Ground state of 28 particles with the Coulomb repulsion 1/r on a hemisphere

28 identical classical particles lie on the part z ≥ 0 of the sphere ρ² + z² = 1 (ρ is the distance from the z axis). Each of the 378 pairs adds v = 1/r, with r the straight-line distance. Enclose the lowest energy E₀ over all configurations.

Bounds are rounded outwards (lower ones down, upper ones up). Gaps come from the printed bounds.

The tangent in r² at r = 1.44 gives v ≥ 1.0416 − 0.16745r² (rounded outwards). All points lie in a ball of squared radius 1, so Σ_pairs r² ≤ 784, and E₀ ≥ 262.4. A regular 28-gon at ρ = 1 has the distances 0.224, 0.445, 0.661, 0.868, 1.064, 1.247, 1.414, 1.564, 1.693, 1.802, 1.888, 1.95, 1.987, 2. Unrounded, they give v = 4.466, 2.247, 1.514, 1.152, 0.9398, 0.8019, 0.7071, 0.6395, 0.5905, 0.5550, 0.5297, 0.5129, 0.5032, 0.5000, so E₀ ≤ 431.5.

The best of 600 numerical descents (point group Cs), with its particles grouped by place on the meridian, and with distances and energies from the unrounded positions:
particles | ρ | z | azimuths φ (°) | nearest r | Σv within
4 | 0.418 | 0.909 | 9 99 189 279 | 0.591 | 9.1627
9 | 0.83 to 0.86 | 0.51 to 0.56 | 24 64 104 144 184 224 264 304 344 | 0.54 to 0.58 | 35.3464
15 | 1 | 0 | 0 24 48 72 96 120 144 168 192 216 240 264 288 312 336 | 0.414 | 101.4546
Pairs between rows add 39.7695 (1 with 2), 43.9660 (1 with 3), 119.1527 (2 with 3). The total, verified and rounded up, gives E₀ ≤ 348.852.

Let K(x, x′) = Σ_m K_m(s, s′) cos m(φ − φ′), s being the place on the meridian. If each K_m is a positive semidefinite form in a few functions of s, then Σ_ij K, with i = j included, is a sum of squares. Subtracting it and sharing the one-body terms among the pairs gives E₀ ≥ 378 min [v − 2K(x, x′) + W(x) + W(x′)] with W = −K(x, x)/27. With functions adapted to the trial configuration above, a semidefinite program picks K at sampled positions, and the minimum is then bounded rigorously on small cells that cover all positions. Its dual, the relaxed optimum, is a pair distribution that no configuration need have. The table gives its (uncertified) particle count and mean z in zones cut midway between the rows above. Gaps are relative to 28a|v′(a)| = 67.3, with a = 0.416 the median nearest distance.
functions for m = 0, 1, … | relaxed optimum | lower bound | gap | seconds
4 2 2 1 1 | 4.99 at 0.84, 2.42 at 0.69, 20.59 at ≈0 | 319.8 | 43% | 4.7
5 3 3 2 2 2 1 | 4.84 at 0.83, 4.85 at 0.62, 18.31 at ≈0 | 338.0 | 16% | 4.4
7 5 5 4 4 3 2 2 2 1 | 3.26 at 0.92, 8.21 at 0.58, 16.53 at ≈0 | 346.53 | 3.5% | 5.1
9 8 7 7 6 5 5 4 4 3 3 2 2 1 1 | 3.98 at 0.91, 8.49 at 0.54, 15.53 at ≈0 | 348.671 | 0.27% | 8.7
12 10 9 9 8 8 7 7 6 6 5 4 4 4 3 2 2 1 1 | 4 at 0.91, 8.52 at 0.54, 15.48 at ≈0 | 348.710 | 0.21% | 20

A harmonic costs nothing on a thin ring where its own sum vanishes. On the trial's largest row, the unrounded angles give Σ_ij cos m(φ − φ′) = 5×10⁻⁵, 2×10⁻⁵, 1×10⁻⁶, 0.003, 0.003, 0.004, 3×10⁻⁷, 6×10⁻⁷, 0.01, 0.01, 0.02, 7×10⁻⁶, 0.0006, 0.01 for m = 1 to 14. Of the best kernel's gap of 0.142 (with shares from unrounded values), 37% is the trial's Σ_ij K, led by m = 0 (32%). Passing from sampled positions to whole cells loses 35%, and the rest is pairs above the minimum.

The number n of particles with z > cos(27π/64) ≈ 0.243 is 13 in the trial and 12.52 in the best kernel's relaxed optimum. Once n is fixed, pairs with two, one or no particles there can have separate minima. For n = 13 a new kernel gives 78 × 0.943118 + 195 × 0.918833 + 105 × 0.914962 ≥ 348.806. One more kernel is made for n = 0 to 12 together and one for n = 14 to 28 together (71 s in all), and each n takes the best bound from any kernel, the earlier ones included:
n | E, at least
0 to 10 | 349.558
11 | 349.200
12 | 348.821
13 | 348.806
14 | 349.489
15 | 350.446
16 to 28 | 351.407
Bounds above 348.852 rule out all but n = 12 and 13 for a ground state. In all, 348.806 ≤ E₀ ≤ 348.852, a gap of 0.068% against the tangent's 128%.